Positive kernels for the spin-½ chain with XX couplings 4/(r + 1)²

Each site n ∈ ℤ has a spin Sₙ of length ½ (ħ = 1), and

H = Σₙ Σᵣ J(r) (SˣₙSˣₙ₊ᵣ + SʸₙSʸₙ₊ᵣ),

with J(r) = 4/(r + 1)² for every r ≥ 1. Bound the ground-state energy per site, e, with no cut-off on the range.

Bounds are rounded outwards (lower ones down, upper ones up), and each term of a lower bound, such as the self-energy, is rounded down. Gaps and percentages come from the printed numbers.

For a block of ℓ adjacent spins with total spin T, let Q(ℓ) = (Tˣ)² + (Tʸ)² ≥ 0. Summed over positions, it holds each pair at distance r < ℓ with weight 2(ℓ − r), and each [(Sˣₙ)² + (Sʸₙ)²] with weight ℓ. Since J = 1, 4/9, 1/4, 4/25, 1/9, 4/49, … is convex, the numbers a(ℓ) = [J(ℓ − 1) − 2J(ℓ) + J(ℓ + 1)]/2 are positive: a(4) = 37/1800, a(5) ≈ 0.00971, a(6) ≈ 0.00517, a(7) ≈ 0.00301, …. Per site, the sum of a(ℓ)Q(ℓ) over ℓ ≥ 4 is ½G(0) [(Sˣₙ)² + (Sʸₙ)²] + Σᵣ G(r) [SˣₙSˣₙ₊ᵣ + SʸₙSʸₙ₊ᵣ], where G equals J for r ≥ 3 and continues inwards along a straight line, G(2) = 17/50, G(1) = 43/100 and G(0) = 13/25. G is called a positive kernel because this operator is nonnegative. Odd blocks have half-integer spin and Q ≥ 1/2, so it is even at least (1/2)[a(5) + a(7) + …] ≥ 0.0077.

Taking that operator out of H leaves J − G = 57/100 at r = 1 and 47/450 at r = 2, and the self-energy −(13/50) [(Sˣₙ)² + (Sʸₙ)²] = −13/100. Apart from that constant, this is the sum of the translates of

K = (57/200) (Sˣ₁Sˣ₂ + Sʸ₁Sʸ₂ + Sˣ₂Sˣ₃ + Sʸ₂Sʸ₃) + (47/450) (Sˣ₁Sˣ₃ + Sʸ₁Sʸ₃),

and so at least K's lowest level per site. The sectors of K begin at −0.1771 for total Sᶻ = ±½ (3 states) and 0 for ±3/2 (1). So e ≥ −0.1771 − 0.13 + 0.0077 = −0.2994.

A matrix-product state of bond dimension 24, with blocks of over 49 spins bounded piecewise by Cauchy–Schwarz, gives e ≤ −0.2651. It has ⟨Q(4)⟩ = 0.49, ⟨Q(5)⟩ = 0.60, ⟨Q(6)⟩ = 0.56, ⟨Q(7)⟩ = 0.65 and ⟨Q(12)⟩ = 0.72. Its Σ a(ℓ)[⟨Q(ℓ)⟩ − min Q(ℓ)] over 4 ≤ ℓ ≤ 49 is 0.0176, which is 51% of the gap from −0.2651 down to −0.2994.

Using only blocks with ℓ ≥ 6 gives G(0), …, G(4) ≈ 0.2585, 0.2290, 0.1995, 0.1701, 0.1406, so J − G ≈ 0.7710, 0.2449, 0.0799, 0.0194. Sharing each remaining term unevenly among its copies on five spins gives

K = 0.15 (Sˣ₁Sˣ₂ + Sʸ₁Sʸ₂) + 0.2355 (Sˣ₂Sˣ₃ + Sʸ₂Sʸ₃) + 0.2355 (Sˣ₃Sˣ₄ + Sʸ₃Sʸ₄) + 0.15 (Sˣ₄Sˣ₅ + Sʸ₄Sʸ₅) + 0.1 (Sˣ₁Sˣ₃ + Sʸ₁Sʸ₃) + 0.0449 (Sˣ₂Sˣ₄ + Sʸ₂Sʸ₄) + 0.1 (Sˣ₃Sˣ₅ + Sʸ₃Sʸ₅) + 0.03995 (Sˣ₁Sˣ₄ + Sʸ₁Sʸ₄) + 0.03995 (Sˣ₂Sˣ₅ + Sʸ₂Sʸ₅) + 0.0194 (Sˣ₁Sˣ₅ + Sʸ₁Sʸ₅).

The sectors of K begin at −0.220804 for total Sᶻ = ±½, −0.157 for ±3/2 and 0 for ±5/2. So e ≥ −0.2209 − 0.0647 (self-energy) + 0.0028 (odd blocks) − 0.0001 (rounding of the couplings) = −0.2829.

Below, couplings that fit in a cluster are bounded by minimizing over density matrices with equal left and right marginals. The longer ones are each set to their least value, −0.5 J(r), or absorbed in a kernel that equals J at those distances. It is the straight line, or an optimized one that may hold any squares of weighted sums of 25 adjacent spins and reweight the odd blocks. A gap is the distance to −0.2651 as a fraction of |e| ≈ 0.2651.

spins | ΣJ beyond the cluster | bond by bond | gap | straight line | gap | optimized | gap | its time
3 | 1.1 | −0.828 | 212% | −0.2994 | 13% | −0.297 | 12% | 0.1 s
4 | 0.89 | −0.788 | 197% | −0.299 | 13% | −0.297 | 12% | 0.2 s
5 | 0.73 | −0.632 | 138% | −0.2824 | 6.5% | −0.282 | 6.4% | 0.2 s
6 | 0.61 | −0.612 | 131% | −0.282 | 6.4% | −0.281 | 6.0% | 0.3 s
7 | 0.53 | −0.535 | 102% | −0.276 | 4.1% | −0.2748 | 3.7% | 0.4 s
8 | 0.47 | −0.524 | 98% | −0.276 | 4.1% | −0.2748 | 3.7% | 3 s

Altogether −0.2748 ≤ e ≤ −0.2651. The lower bound comes from the table's optimized entry for eight spins, by a separate certificate that is not printed. On eight spins the optimized kernel leaves a gap of 0.0097, 27 times smaller than the 0.2589 from bounding far bonds one by one. The kernels there, and the uncertified means of SˣₙSˣₙ₊ᵣ + SʸₙSʸₙ₊ᵣ, are:

r | J | straight-line G | optimized G | mean with the optimized G | in the trial state
0 | – | 0.124 | 0.123 | – | –
1 | 1.0 | 0.115 | 0.116 | −0.319 | −0.309
2 | 0.44 | 0.106 | 0.110 | 0.158 | 0.142
3 | 0.25 | 0.096 | 0.101 | −0.145 | −0.114
4 | 0.16 | 0.087 | 0.092 | 0.125 | 0.086
5 | 0.11 | 0.078 | 0.082 | −0.145 | −0.075
6 | 0.082 | 0.068 | 0.071 | 0.158 | 0.063
7 | 0.063 | 0.059 | 0.061 | −0.319 | −0.057